Using the spin of an open shell in a 2-RDM bound: 5 electrons in 5 orbitals of the radical cation of methylketene

C₃H₄O⁺, the radical cation of methylketene (SMILES CC=C=O, with its heavy atoms numbered from the left). Its heavy atoms lie in the xy plane. Bond lengths in Å: C2–C3 1.34; C3–O 1.13. We keep 5 electrons in 5 atom-centred combinations of ROHF/6-31G* orbitals of the doublet, and freeze the other 24. They are 1 = pz(C3), 2 = pz(O), 3 = p(C3), 4 = p(O), 5 = pz(C2).

H = Σ h_pq E_pq + ½ Σ (pq|rs)(E_pq E_rs − δ_qr E_ps), where E_pq = a_p†a_q + b_p†b_q, and a and b annihilate up and down electrons. Our bounds are for this finite model, defined by these rounded integrals, with h_pq = h_qp, (pq|rs) = (qp|rs) = (rs|pq) and all others zero. All energies are in millihartree.
h11 = −2320, h22 = −2998, h33 = −2292, h44 = −2999, h55 = −1531, h12 = −204, h15 = −97, h25 = 17, h34 = −199
(11|11) = 664, (11|22) = 398, (11|33) = 589, (11|44) = 387, (11|55) = 335, (22|22) = 838, (22|33) = 391, (22|44) = 758, (22|55) = 208, (33|33) = 652, (33|44) = 401, (33|55) = 331, (44|44) = 849, (44|55) = 208, (55|55) = 578
(12|12) = 7, (13|13) = 34, (14|14) = 1, (15|15) = 6, (23|23) = 1, (24|24) = 43, (25|25) = 1, (34|34) = 7, (35|35) = 2
(11|12) = 1, (11|15) = −14, (11|25) = −4, (11|34) = −1, (22|12) = −1, (22|15) = −17, (22|25) = 14, (22|34) = −8, (33|12) = 1, (33|15) = −14, (33|25) = −2, (33|34) = 1, (44|12) = −2, (44|15) = −16, (44|25) = 12, (44|34) = −9, (55|12) = −9, (55|15) = −5, (55|25) = 9, (55|34) = −10
(12|15) = −2, (12|25) = −1, (12|34) = 5, (13|23) = 1, (13|24) = 5, (13|35) = −2, (14|23) = 1, (15|25) = −1, (15|34) = −1, (24|35) = −1, (24|45) = 1, (25|34) = −1

How cheaply can we narrow the window on the energy E of the lowest doublet, and how much comes from its spin alone? The variational 2-RDM (two-electron reduced density matrix) lower bound, or bootstrap, is a semidefinite program. Its unknowns are the one- and two-body moments (expectation values), and it minimizes ⟨H⟩ under conditions that the true state meets. The moments that it finds, the minimizer, need not be those of any state. They can be taken real, and averaged over spin rotations and the changes of orbitals' signs that leave H unchanged. For an open shell, averaging over rotations makes the program smaller but the bound weaker. We start with the sum rules ⟨N⟩ = 5, ⟨E_pq N⟩ = 5⟨E_pq⟩ and ⟨S²⟩ = ¾, and with ⟨O†O⟩ ≥ 0 for every O that removes two electrons (the P condition), adds two (Q) or moves one (G). Our plan from the start is to take the state with Sz = S in place of the average over rotations. In the first step we compare that with some cheap conditions, and then we set a target for the gap. At each later step we try further conditions, going on to larger ones, up to a limit, if none gains much. We shortlist them by their results, and from that list keep the cheapest that meets the target, or else the cheapest that gains at least three quarters as much as the best.

For orbital 1, say, α1 = a1†a1, β1 = b1†b1, α1′ = 1 − α1, n1 = E11, q1 = n1 − 1, S1 is its spin, and s1 projects on single occupation. A configuration lists the number of electrons in each orbital. The upper bound comes from a trial state, here the lowest doublet eigenvector, at −9082.194. Its main configurations, with their weights rounded down, are 11021 21.0%, 02111 19.9%, 11111 16.9%, 02021 9.3%, 12110 9.2%, 21020 5.4%. Numbers are computed in floating point unless they are called proved. Proved bounds are rounded outwards. Unproved energies and gains can be off by 1 in their last digit, as we round them so that they add up. Working uses the printed numbers, an expectation value given without working uses the unrounded moments, and a 0 may be a small number rounded.

Step 1. P, Q and G give −9088.277, which leaves a gap of 6.083. We show a few of the moments, rounded, in units of 10⁻⁴. We mostly pick ones that differ a lot from the trial state's, or that a test below depends on.
moment | meaning | trial state | minimizer
S1·S3 | spin correlation of pz(C3) and p(C3) | 112 | 181
S1·S5 | spin correlation of pz(C3) and pz(C2) | −755 | −1267
S2·S5 | spin correlation of pz(O) and pz(C2) | 592 | 832
S3·S4 | spin correlation of p(C3) and p(O) | −3832 | −3870
S3·S5 | spin correlation of p(C3) and pz(C2) | −21 | 113
E51 | an electron from pz(C3) to pz(C2) | 4503 | 4731
E31² | a pair from pz(C3) to p(C3) | −106 | −235
Against the trial state, the minimizer changes the terms of H that move no electrons by −7.13. Among the others, it saves most on moving an electron from pz(C3) to pz(C2) (−7.22).

In this step we search separately for inequalities that involve the total spin, and reserve up to two numbered tests for them, even if other kinds of test promise more. To find the other numbered tests, we scan thousands of simple inequalities and equations at the minimizer, and pick a few that it breaks, favouring short ones with a large estimated gain.

(1) Let T = S3 + S4, the spin of p(C3) and p(O), and R = S − T. They must couple to spin ½, so T·S = ½(S² + T² − R²) is 0 if T² = 0, and otherwise has these ranges: T² = ¾, −¼ to ¾; T² = 2, −½ to 1. So T² − T·S ≥ 0.
⟨T·R⟩ = ⟨S1·S3 + S2·S3 + S3·S5 + S1·S4 + S2·S4 + S4·S5⟩ = 181 + (−146) + 113 + (−173) + 137 + 28 = 140
With T·S = T² + T·R, ⟨T² − T·S⟩ = ⟨−T·R⟩ = −140, which is impossible. The trial state gives 15.4.

Erdahl's T1 condition is ⟨O†O + OO†⟩ ≥ 0 for any sum O of products of three annihilators. The three-body terms cancel.
(2) This tests the spins and occupations of p(C3), p(O) and pz(C2) with the T1 operators u = a3a4b5 and v = b3a4a5, writing (u,v) for ⟨u†v + vu†⟩.
(u,u) = ⟨α3α4β5 + α3′α4′β5′⟩ = ⟨¼ + ¼ q3q4 + ¼ q3q5 + ¼ q4q5 + ⅓ S3·S4 − ⅓ S3·S5 − ⅓ S4·S5⟩ = 2500 + ¼(−4809) + ¼(834) + ¼(−856) + ⅓(−3870) − ⅓(113) − ⅓(28) ≈ −45, which is already impossible
(v,v) = ⟨β3α4α5 + β3′α4′α5′⟩ = ⟨¼ + ¼ q3q4 + ¼ q3q5 + ¼ q4q5 − ⅓ S3·S4 − ⅓ S3·S5 + ⅓ S4·S5⟩ = 2500 + ¼(−4809) + ¼(834) + ¼(−856) − ⅓(−3870) − ⅓(113) + ⅓(28) ≈ 2554
(u,v) = ⟨−a3†b5†b3a5⟩ = ⟨⅔ S3·S5⟩ = ⅔(113) ≈ 75
For O = 20u − v, (O,O) = 400(−45) + 2554 − 40(75) = −18446, which is impossible. The trial state gives 4701.

(3) An odd number of electrons in pz(C2) leaves a net spin. With Y = q5 and T = 2 S3 + 2 S4 − S5, Y + 2Tz is odd, so its square is at least 1, and averaging over rotations gives 3Y² + 4T² ≥ 3.
⟨Y²⟩ = ⟨1 − s5⟩ = 10000 − 7519 = 2481
⟨T²⟩ = ⟨3 s3 + 3 s4 + ¾ s5 + 8 S3·S4 − 4 S3·S5 − 4 S4·S5⟩ = 3(5186) + 3(5180) + ¾(7519) + 8(−3870) − 4(113) − 4(28) ≈ 5213
⟨3Y² + 4T² − 3⟩ = 3(2481) + 4(5213) − 30000 = −1705, which is impossible. The trial state gives 275.

T2 is like T1, but for products of a creator followed by two annihilators. T2′ extends T2 by letting each of its two squares add its own single annihilators, on any of the same orbitals, to O. Braces limit O to some orbitals. Three sets in braces give the orbitals for each of O's three factors. We can ask that a few orbitals have a positive reduced density matrix, with only the electron numbers and spins that the other orbitals can complete. Its higher moments are new unknowns, shared with any other condition on those orbitals.
A condition's cost is its number of Lagrange multipliers: one for an equation or inequality, and r(r + 1)/2 for each spin block with r rows, which makes 1000 for P, Q and G. Its least eigenvalue is that of its matrix at the current minimizer, in the moments' units, with a row for each distinct product of operators. Its gain is the rise in the bound when we add it and solve again. A density matrix has a row for each allowed state. Higher moments are chosen to make the least eigenvalue as large as possible, even where kept conditions share them.
Instead of averaging over rotations, we can take the member |ψ⟩ of the multiplet with Sz = S. Its up and down moments are then separate unknowns, the sum rules say that N↑ − 3, N↓ − 2 and S₊ = Σ a_p†b_p annihilate it, and each block has one change in Sz instead of one spin.
To search for good orbitals for a type of condition, we estimate the gains of many choices, solve with up to three of the most promising, and list the best. Other candidates may just take the orbitals of a numbered test. In all we solve with 12 conditions, and list 8.
condition | cost | least eigenvalue | gain
(3) alone | 1 | – | 0.398
(1) for every choice of orbitals | 10 | – | 0.584
(2) for every choice of orbitals | 60 | – | 0.464
density matrix of {3,4,5} | 103 | −9.3 | 0.688
density matrices of {1,2,5}, {1,3,4}, {2,3,4} and {3,4,5} | 412 | −9.3 | 3.435
T2 on {1,2,5} | 423 | −113 | 1.844
T2′ on {1,2,5}†{1,5}{1,2,5} | 510 | −114 | 1.879
P, Q and G for Sz = S | 2795 | – | 4.184
Taking Sz = S gains most in this table, but we put a low cap on the others' cost. Adding all of T1 instead would gain 4.042 at a cost of 875. As planned, we take Sz = S from now on, and the gap falls to 1.899. We set a target of 0.15.

Step 2.
moment | meaning | trial state | minimizer
α1 − β1 | spin density of pz(C3) | 713 | 641
α2 − β2 | spin density of pz(O) | 2019 | 2094
S3·S5 | spin correlation of p(C3) and pz(C2) | −21 | 17
S4·S5 | spin correlation of p(O) and pz(C2) | 22 | −15
E51 | an electron from pz(C3) to pz(C2) | 4503 | 4524

The negative eigenvalues of the whole T1 matrix, over spin orbitals, add up to −163 in those units, with most weight on products of the orbitals 124 (8%), 234 (8%), 134 (6%) and 235 (6%). Those of T2 add up to −828, led by 3†34 (4%), 1†23 (3%), 2†14 (3%) and 1†12 (3%).

(4) In a doublet, the spins of pz(O) and p(C3) are correlated equally along every axis, since S2·S3 − 3 S2z S3z has spin 2, which can't couple ½ to ½.
⟨S2·S3 − 3 S2z S3z⟩ = ⟨−½ α2α3 + ½ β2α3 + ½ α2β3 − a2†b3†b2a3 − ½ β2β3⟩ = −½(2672) + ½(2296) + ½(2703) − 112 − ½(2157) = −27, which is impossible.

Spin-resolved P, Q and G count only the part of O|ψ⟩ whose spin equals its Sz = M ≥ 0. With O′ = [S₊, O] and O″ = [S₊, O′], its squared norm is ⟨O†O⟩ − ⟨O′†O′⟩/(2M + 2) + ⟨O″†O″⟩/(2(2M + 2)(2M + 3)). The quadrupole sum rules say that all two-body operators of spin 2 have zero expectation in a doublet.
We solve with 13 conditions, and list 9.
condition | cost | least eigenvalue | gain
quadrupole sum rules | 55 | – | 0.073
T2 on {1,2} | 116 | 86 | 0.000
density matrix of {2,3,4} | 205 | – | 0.606
spin-resolved P | 380 | −7.2 | 0.011
spin-resolved Q | 380 | −2.9 | 0.034
density matrices of {1,2,4} and {2,3,4} | 410 | – | 1.226
T1 on {1,4}{1,2,3}{2,3,4} | 526 | −5.0 | 0.129
T1 on {1,2,3,4} | 620 | −6.3 | 0.180
spin-resolved G | 1600 | −13 | 0.257
We keep the density matrices of {1,2,4} and {2,3,4}, and the gap falls to 0.673.

Step 3. The unit is now 10⁻⁵.
moment | meaning | trial state | minimizer
α2 − β2 | spin density of pz(O) | 20193 | 20499
α3 − β3 | spin density of p(C3) | −231 | −12
S1·S3 | spin correlation of pz(C3) and p(C3) | 1119 | 1323
S1·S4 | spin correlation of pz(C3) and p(O) | −1198 | −1390
E51 | an electron from pz(C3) to pz(C2) | 45025 | 45175

The negative eigenvalues of T1 add up to −1752, led by 124 (7%), 234 (6%), 134 (6%) and 112 (6%). Those of T2 add up to −7813, led by 1†34 (5%), 3†34 (4%), 4†34 (3%) and 3†12 (3%).

(5) In a doublet, the spins of p(C3) and p(O) are correlated equally along every axis, since S3·S4 − 3 S3z S4z has spin 2, which can't couple ½ to ½.
⟨S3·S4 − 3 S3z S4z⟩ = ⟨−½ α3α4 + ½ β3α4 + ½ α3β4 − a3†b4†b3a4 − ½ β3β4⟩ = −½(108) + ½(25666) + ½(25599) − 25573 − ½(36) = −12.5, which is impossible.

We solve with 14 conditions, and list 10.
condition | cost | least eigenvalue | gain
quadrupole sum rules | 55 | – | 0.046
T1 on {1,2,5} | 92 | −28 | 0.016
T2 on {1,2} | 116 | 816 | 0.000
density matrix of {1,3,4} | 205 | – | 0.119
density matrix of {2,3,4} | 205 | – | 0.000
spin-resolved P | 380 | −53 | 0.010
spin-resolved Q | 380 | −57 | 0.023
density matrices of {1,2,5} and {1,3,4} | 410 | – | 0.197
T1 on {5}{1,2,3,4}{1,3,4,5} | 692 | −124 | 0.097
spin-resolved G | 1600 | −120 | 0.139
The last addition has cut the gain of the density matrix of {2,3,4} from 0.606 to 0.000. We keep the density matrices of {1,2,5} and {1,3,4}, and the gap falls to 0.476.

Step 4. The unit is now 10⁻⁴.
moment | meaning | trial state | minimizer
q1q3 | excess electrons in pz(C3) times excess electrons in p(C3) | −123 | −167
q1q4 | excess electrons in pz(C3) times excess electrons in p(O) | 117 | 161
α1 − β1 | spin density of pz(C3) | 713 | 696
α2 − β2 | spin density of pz(O) | 2019 | 2047
E51 | an electron from pz(C3) to pz(C2) | 4503 | 4518
Against the trial state, the minimizer changes the terms of H that move no electrons by −0.67. Among the others, it saves most on moving an electron from pz(C3) to pz(C2) (−0.49).

The negative eigenvalues of T1 add up to −123, led by 124 (9%), 134 (8%), 234 (7%) and 355 (7%). Those of T2 add up to −544, led by 3†34 (5%), 1†34 (4%), 4†34 (4%) and 2†34 (3%).

We solve with 22 conditions, and list 12. From a long list like this one we also drop some at random, but never the best of all.
condition | cost | least eigenvalue | gain
quadrupole sum rules | 55 | – | 0.027
T2 on {1,2} | 116 | 81 | 0.000
density matrix of {1,2,3} | 205 | – | 0.026
spin-resolved P | 380 | −4.9 | 0.011
spin-resolved Q | 380 | −6.7 | 0.011
density matrices of {1,2,3}, {1,3,5} and {1,4,5} | 615 | – | 0.053
T1 on {4}{1,2,3,4}{1,2,3,5} | 692 | −7.3 | 0.043
density matrices of {1,2,3}, {1,3,5}, {1,4,5} and {2,3,5} | 820 | – | 0.058
T2′ on {3,4}†{1,5}{1,2,5} | 1098 | −13 | 0.043
T1 on {3,4}{1,2,3}{1,2,4,5} | 1572 | −13 | 0.116
spin-resolved G | 1600 | −9.7 | 0.066
all of T1 | 2660 | −13 | 0.140
We keep T1 on {3,4}{1,2,3}{1,2,4,5}, and the gap falls to 0.360.

Step 5. The unit is now 10⁻⁵.
moment | meaning | trial state | minimizer
q1q3 | excess electrons in pz(C3) times excess electrons in p(C3) | −1226 | −1684
q1q4 | excess electrons in pz(C3) times excess electrons in p(O) | 1169 | 1626
α2 − β2 | spin density of pz(O) | 20193 | 20422
α3 − β3 | spin density of p(C3) | −231 | −84
E51 | an electron from pz(C3) to pz(C2) | 45025 | 45144

The negative eigenvalues of T1 add up to −90, led by 455 (14%), 134 (12%), 145 (12%) and 355 (12%). Those of T2 add up to −1069, led by 3†34 (10%), 4†34 (7%), 1†12 (4%) and 3†13 (4%).

(6) In a doublet, the spins of pz(C3) and pz(C2) are correlated equally along every axis, since S1·S5 − 3 S1z S5z has spin 2, which can't couple ½ to ½.
⟨S1·S5 − 3 S1z S5z⟩ = ⟨−½ α1α5 + ½ β1α5 + ½ α1β5 − a1†b5†b1a5 − ½ β1β5⟩ = −½(18183) + ½(27239) + ½(1198) − 5130 − ½(1) = −3.5, which is impossible.

We solve with 13 conditions, and list 11.
condition | cost | least eigenvalue | gain
quadrupole sum rules | 55 | – | 0.012
density matrix of {1,3,5} | 205 | – | 0.007
spin-resolved P | 380 | −17 | 0.005
spin-resolved Q | 380 | −28 | 0.005
density matrices of {1,2,3}, {1,3,5}, {1,4,5} and {2,3,5} | 820 | – | 0.010
T2 on {1,2,3} | 1422 | 129 | 0.000
spin-resolved G | 1600 | −63 | 0.039
all of T1 | 2660 | −20 | 0.024
T2 on {1,2,3,4} | 8432 | −33 | 0.079
T2′ on {2,3,4,5}†{2,3,4}{2,3,4,5} | 9156 | −44 | 0.103
T2 on {1,3,4,5}†{1,2,4,5}{1,2,3,4,5} | 20272 | −56 | 0.181
We keep T2 on {1,3,4,5}†{1,2,4,5}{1,2,3,4,5}, and the gap falls to 0.179.

We stop here, as the conditions have grown too costly.

The bound falls short of the target. All three spin-resolved conditions and the quadrupole sum rules, in place of our additions, would leave 1.531. Leaving out each addition in turn would lose 0.473, 0.024, 0.013 and 0.181. For comparison, P, Q and G for Sz = S would leave 1.336 with all of T1 at a cost of 2660, or 0.109 with all of T2′ at a cost of 36960.

For the conditions that we kept, the Lagrange multipliers write H as a constant plus terms with nonnegative expectation values (a sum-of-squares certificate, too long to print). Rounding them and the trial state, checking in exact arithmetic and rounding the result outwards proves −9082.374 ≤ E ≤ −9082.194.
Evaluating the certificate in the trial state shows where the remaining gap is, rounded so as to add up: 0.002 in P, 0.002 in Q, 0.008 in G, 0.075 in the density matrices of {1,2,4} and {2,3,4}, 0.013 in the density matrices of {1,2,5} and {1,3,4}, 0.006 in T1 on {3,4}{1,2,3}{1,2,4,5} and 0.073 in T2 on {1,3,4,5}†{1,2,4,5}{1,2,3,4,5}.